Ising model on the close-packed bilayer, with J₁, J₁′, J₂, J₃ and J₄

The infinite close-packed bilayer consists of the integer points (x, y, z) with z = 0 or 1 and x − y ≡ z mod 3, with metric R² = x² + xy + y² + 2z². Each site has a spin σ = ±1, and H = Σ J σᵢσⱼ, counting each pair once, with couplings labelled by symmetry class.

class | R² | example | pairs per site
1 | 3 | (0,0,0) to (1,1,0), Δz = 0 | 3
1′ | 3 | (0,0,0) to (1,0,1), Δz = ±1 | 3/2
2 | 6 | (0,0,0) to (0,2,1) | 3/2
3 | 9 | (0,0,0) to (3,0,0), Δz = 0 | 3
4 | 12 | (0,0,0) to (2,2,0) | 3

Bound the ground-state energy per site, E₀, for (J₁, J₁′, J₂, J₃, J₄) = (5, 3, 5, 1, 4), (4, 2, 3, 4, 3), (3, −1, 3, 2, 3), (5, −3, −2, 2, 3) and (6, 2, −1, 4, 4).

With spatial averages C = ⟨σᵢσⱼ⟩, the energy per site is E = 3J₁C₁ + (3/2)J₁′C₁′ + (3/2)J₂C₂ + 3J₃C₃ + 3J₄C₄. An inequality that holds in every state of a small cluster can be averaged over all the cluster's symmetry images. That makes it a linear constraint on these moments in any configuration, periodic or not. Below, a, b, c, … are the values on a cluster's sites, in order, and brackets give the classes of their pairs. Each step adds a constraint that the last optimum violates, and minimizes E again. The steps were picked from a wider search, with the final certificate known.

For (5, 3, 5, 1, 4), E = 15C₁ + (9/2)C₁′ + (15/2)C₂ + 3C₃ + 12C₄. Term by term, E ≥ −42 at the moments (C₁, C₁′, C₂, C₃, C₄) = (−1, −1, −1, −1, −1).
On the equilateral triangle a (0,0,0), b (1,1,0), c (−1,2,0) [all pairs in class 1], ⟨(a+b+c)²⟩ = 3 + 6C₁ ≥ 1, as the sum is odd, so L₁ = 1 + 3C₁ ≥ 0. It was −2 at the last optimum; now linear programming gives E ≥ −32 at (−1/3, −1, −1, −1, −1).
On the equilateral triangle a (0,0,0), b (2,2,0), c (−2,4,0) [all pairs in class 4], (a+b+c)² ≥ 1 gives L₂ = 1 + 3C₄ ≥ 0. It was −2; now E ≥ −24 at (−1/3, −1, −1, −1, −1/3).
On (0,0,0), (2,2,0), (0,2,1) [ac, bc in class 2; ab in 4], (a+b+c)² ≥ 1 gives L₃ = 1 + 2C₂ + C₄ ≥ 0. It was −4/3; now E ≥ −19 at (−1/3, −1, −1/3, −1, −1/3).
On (0,0,0), (1,1,0), (1,0,1) [ab in 1; ac, bc in 1′], (a+b+c)² ≥ 1 gives L₄ = 1 + C₁ + 2C₁′ ≥ 0. It was −4/3; now E ≥ −16 at (−1/3, −1/3, −1/3, −1, −1/3).
On (0,0,0), (3,0,0), (0,3,0) [all pairs in class 3], (a+b+c)² ≥ 1 gives L₅ = 1 + 3C₃ ≥ 0. It was −2; now E ≥ −14 at (−1/3, −1/3, −1/3, −1/3, −1/3).
On a (0,0,0), b (1,1,0), c (−1,2,0), d (1,0,1), e (0,2,1) [ab, ac, bc, de in 1; ad, bd, be, ce in 1′; ae, cd in 2], ⟨(a+b+c+d+e)²⟩ = 5 + 8C₁ + 8C₁′ + 4C₂ ≥ 1, so L₆ = 1 + 2C₁ + 2C₁′ + C₂ ≥ 0. It was −2/3; now E ≥ −25/2 at (−1/3, 0, −1/3, −1/3, −1/3).
On a (1,−2,0), b (0,0,0), c (3,0,0), d (1,1,0), e (−1,2,0), f (1,0,1) [ab, bd, be, cd, de in 1; bf, df in 1′; af, cf, ef in 2; ad, bc in 3; ac, ae, ce in 4], ⟨(a+b+c+d+2e+f)²⟩ = 9 + 14C₁ + 4C₁′ + 8C₂ + 4C₃ + 10C₄ ≥ 1, so L₇ = 4 + 7C₁ + 2C₁′ + 4C₂ + 2C₃ + 5C₄ ≥ 0. It was −2; now E ≥ −19/2 at (−1/3, 0, −1/3, 2/3, −1/3).
The certificate is E + 19/2 = L₁ + (11/8)L₂ + (3/8)L₃ + (3/4)L₆ + (3/2)L₇, in which no term is negative. From above, a search of periodic cells suggests σ = −1 only where x + y + 4z ≡ 0, 1, 3, 6 mod 8 (16-site cell). Per cell 32 of 48, 12 of 24, 16 of 24, 8 of 48 and 32 of 48 pairs are antiparallel, which matches the optimum, so E₀ = −19/2.
Relative to the ordering energy (a uniformly random configuration’s energy minus this one’s), 19/2, the gap went 342%, 237%, 153%, 100%, 68%, 47%, 32%, 0, and dropping one constraint reopens it to 14% (L₁), 24% (L₂), 1.8% (L₃), 5.3% (L₆) or 32% (L₇). For general couplings the multipliers are (2J₁ − J₁′ − 5J₃)/2 on L₁, (J₁′ − 2J₂ − 14J₃ + 8J₄)/8 on L₂, (6J₂ − 3J₁′ − 18J₃)/8 on L₃, (3J₁′ − 6J₃)/4 on L₆ and 3J₃/2 on L₇. Varying J₁′ alone, the proof holds for 2 ≤ J₁′ ≤ 4. Below 2 the structure is beaten by σ = −1 only where y ≡ 0, 1 mod 4 (8-site cell), with moments (−1/3, 1/3, −1/3, 1/3, −1/3).

For (4, 2, 3, 4, 3), E = 12C₁ + 3C₁′ + (9/2)C₂ + 12C₃ + 9C₄. With L₁ to L₇, E ≥ −21/2 at (−1/3, −1/3, 1/3, −1/3, −1/3).
On a (2,−1,0), b (0,0,0), c (3,0,0), d (2,2,0), e (0,3,0) [ab, ac, cd, de in 1; ad, bc, be, ce in 3; ae, bd in 4], ⟨(a+b+c+d+e)²⟩ = 5 + 8C₁ + 8C₃ + 4C₄ ≥ 1, so L₈ = 1 + 2C₁ + 2C₃ + C₄ ≥ 0. It was −2/3; now E ≥ −55/6 at (0, −7/18, −2/9, −1/3, −1/3).
On a (1,−2,0), b (0,0,0), c (3,0,0), d (−1,2,0), e (1,0,1) [ab, bd in 1; be in 1′; ae, ce, de in 2; bc in 3; ac, ad, cd in 4], ⟨(a+b+c+d+e)²⟩ = 5 + 4C₁ + 2C₁′ + 6C₂ + 2C₃ + 6C₄ ≥ 1, so L₉ = 2 + 2C₁ + C₁′ + 3C₂ + C₃ + 3C₄ ≥ 0. It was −7/18; now E ≥ −87/10 at (0, −7/15, −1/15, −1/3, −1/3).
On a (1,−2,0), b (2,−1,0), c (0,0,0), d (3,0,0), e (1,1,0), f (−1,2,0), g (1,0,1) [ab, ac, bc, bd, be, ce, cf, de, ef in 1; bg, cg, eg in 1′; ag, dg, fg in 2; ae, bf, cd in 3; ad, af, df in 4], ⟨(a+b+c+d+e+f+g)²⟩ = 7 + 18C₁ + 6C₁′ + 6C₂ + 6C₃ + 6C₄ ≥ 1, so L₁₀ = 1 + 3C₁ + C₁′ + C₂ + C₃ + C₄ ≥ 0. It was −1/5; now E ≥ −33/4 at (0, −1/6, −1/6, −1/3, −1/3).
The certificate is E + 33/4 = (7/8)L₂ + (7/4)L₅ + (15/8)L₈ + (3/4)L₉ + (9/4)L₁₀. Take σ = −1 only where 4x + y − z ≡ 0, 1, 3, 6 mod 8 (16-site cell). Per cell 24 of 48, 14 of 24, 14 of 24, 32 of 48 and 32 of 48 pairs are antiparallel, which matches the optimum, so E₀ = −33/4.
Relative to the ordering energy, 33/4, the gap went 27%, 11%, 5.5%, 0, and dropping one constraint reopens it to 9.1% (L₂), 24% (L₅), 15% (L₈), 3.0% (L₉) or 5.5% (L₁₀). As C₂ = −1/6 − (5/12)L₂ − (1/6)L₅ + (1/4)L₈ + (1/2)L₉ − (1/2)L₁₀, any configuration within ε of E₀ has −1/6 − (10/21)ε ≤ C₂ ≤ −1/6 + (2/3)ε.

For (3, −1, 3, 2, 3), E = 9C₁ − (3/2)C₁′ + (9/2)C₂ + 6C₃ + 9C₄. With L₁ to L₁₀, E ≥ −9 at (−1/3, 1, −1/3, 0, −1/3).
On the sites of L₄, (a+b−c)² ≥ 1 gives L₁₁ = 1 + C₁ − 2C₁′ ≥ 0. It was −4/3; now E ≥ −15/2 at (−2/9, 7/18, −5/18, −1/9, −1/3).
On the centred hexagon a (2,−1,0), b (0,0,0), c (3,0,0), d (1,1,0), e (−1,2,0), f (2,2,0), g (0,3,0) [ab, ac, ad, bd, be, cd, cf, de, df, dg, eg, fg in 1; ae, af, bc, bg, cg, ef in 3; ag, bf, ce in 4], ⟨(a+b+c+d+e+f+g)²⟩ = 7 + 24C₁ + 12C₃ + 6C₄ ≥ 1, so L₁₂ = 1 + 4C₁ + 2C₃ + C₄ ≥ 0. It was −4/9; now E ≥ −29/4 at (0, 1/2, −1/3, −1/3, −1/3).
On a (2,−1,0), b (0,0,0), c (2,2,0), d (1,0,1), e (0,2,1) [ab, de in 1; ad, bd in 1′; be, ce in 2; ac in 3; ae, cd in a further class 3′, with R² = 9; bc in 4], ⟨(a+b+c−d+e)²⟩ = 5 − 4C₁′ + 4C₂ + 2C₃ + 2C₄ ≥ 1, so L₁₃ = 2 − 2C₁′ + 2C₂ + C₃ + C₄ ≥ 0. It was −1/3; now E ≥ −7 at (0, 1/3, −1/3, −1/3, −1/3).
The certificate is E + 7 = (3/2)L₂ + (3/2)L₃ + (1/4)L₅ + (9/4)L₁₂ + (3/4)L₁₃. Take σ = −1 only where 4x + y + 4z ≡ 0, 1, 2, 3 mod 8 (16-site cell). Per cell 24 of 48, 8 of 24, 16 of 24, 32 of 48 and 32 of 48 pairs are antiparallel, which matches the optimum, so E₀ = −7.
Relative to the ordering energy, 7, the gap went 29%, 7.1%, 3.6%, 0, and dropping one constraint reopens it to 29% (L₂), 7.1% (L₁₂) or 3.6% (L₁₃). Dropping just L₃ or L₅ costs nothing. For general couplings the multipliers are (4J₄ − J₁ − J₂)/4 on L₂, (3J₁′ + 3J₂)/4 on L₃, (J₁′ + 4J₃ − 2J₁)/4 on L₅, 3J₁/4 on L₁₂ and −3J₁′/4 on L₁₃. Varying J₂ alone, the proof holds for 1 ≤ J₂ ≤ 9. Below 1 the structure is beaten by σ = −1 only where 4x + 3y + z ≡ 0, 1, 3, 6 mod 8 (16-site cell), with moments (0, 1/2, −1/6, −1/3, −1/3). Above 9 it is beaten by σ = −1 only where x + y + z ≡ 0 mod 2 (4-site cell), with moments (−1/3, 1/3, −1, −1/3, 1).

For (5, −3, −2, 2, 3), E = 15C₁ − (9/2)C₁′ − 3C₂ + 6C₃ + 9C₄. With L₁ to L₁₃, E ≥ −21/2 at (−1/3, 1/3, 1, 1/3, −1/3).
On the sites of L₃, (a+b−c)² ≥ 1 gives L₁₄ = 1 − 2C₂ + C₄ ≥ 0. It was −4/3; now E ≥ −17/2 at (−1/3, 1/3, 1/3, 1/3, −1/3).
On the sites of L₁₀, ⟨(a+b+c+d+e+f−g)²⟩ = 7 + 18C₁ − 6C₁′ − 6C₂ + 6C₃ + 6C₄ ≥ 1, so L₁₅ = 1 + 3C₁ − C₁′ − C₂ + C₃ + C₄ ≥ 0. It was −2/3; now E ≥ −27/4 at (0, 1/2, −1/6, −1/3, −1/3).
The certificate is E + 27/4 = (25/16)L₂ + (1/8)L₅ + (3/4)L₁₁ + (21/16)L₁₂ + 3L₁₅. Take σ = −1 only where 4x + 3y + z ≡ 0, 1, 3, 6 mod 8 (16-site cell). Per cell 24 of 48, 6 of 24, 14 of 24, 32 of 48 and 32 of 48 pairs are antiparallel, which matches the optimum, so E₀ = −27/4.
Relative to the ordering energy, 27/4, the gap went 56%, 26%, 0, and dropping one constraint reopens it to 28% (L₂), 3.4% (L₁₂) or 26% (L₁₅). Dropping just L₅ or L₁₁ costs nothing. The simpler choice of σ = −1 only where y ≡ 0, 1 mod 4 (8-site cell) has moments (−1/3, 1/3, −1/3, 1/3, −1/3), so the certificate's nonzero term is L₅ = 2, and it lies (1/8)·2 = 1/4 above the lower bound.

For (6, 2, −1, 4, 4), E = 18C₁ + 3C₁′ − (3/2)C₂ + 12C₃ + 12C₄. With L₁ to L₁₅, E ≥ −10 at (0, −1/2, 1/3, −1/3, −1/3).
On the sites of L₁₃, ⟨(a+b+c+d−e)²⟩ = 5 + 4C₁′ − 4C₂ + 2C₃ + 2C₄ ≥ 1, so L₁₆ = 2 + 2C₁′ − 2C₂ + C₃ + C₄ ≥ 0. It was −1/3; now E ≥ −39/4 at (0, −1/2, 1/6, −1/3, −1/3).
The certificate is E + 39/4 = (37/16)L₂ + (3/4)L₄ + (7/8)L₅ + (69/16)L₁₂ + (3/4)L₁₆. Take σ = −1 only where 4x + y − z ≡ 0, 1, 2, 3 mod 8 (16-site cell). Per cell 24 of 48, 18 of 24, 10 of 24, 32 of 48 and 32 of 48 pairs are antiparallel, which matches the optimum, so E₀ = −39/4.
Relative to the ordering energy, 39/4, the gap went 2.6%, 0, and dropping one constraint reopens it to 15% (L₂), 7.7% (L₁₂) or 2.6% (L₁₆). Dropping just L₄ or L₅ costs nothing. As C₂ = 1/6 + (5/24)L₂ + (1/2)L₄ + (1/4)L₅ − (1/8)L₁₂ − (1/2)L₁₆, any configuration within ε of E₀ has 1/6 − (2/3)ε ≤ C₂ ≤ 1/6 + (2/3)ε.

The searches whose results were kept took 0.04 s, with candidate clusters and inequalities already listed.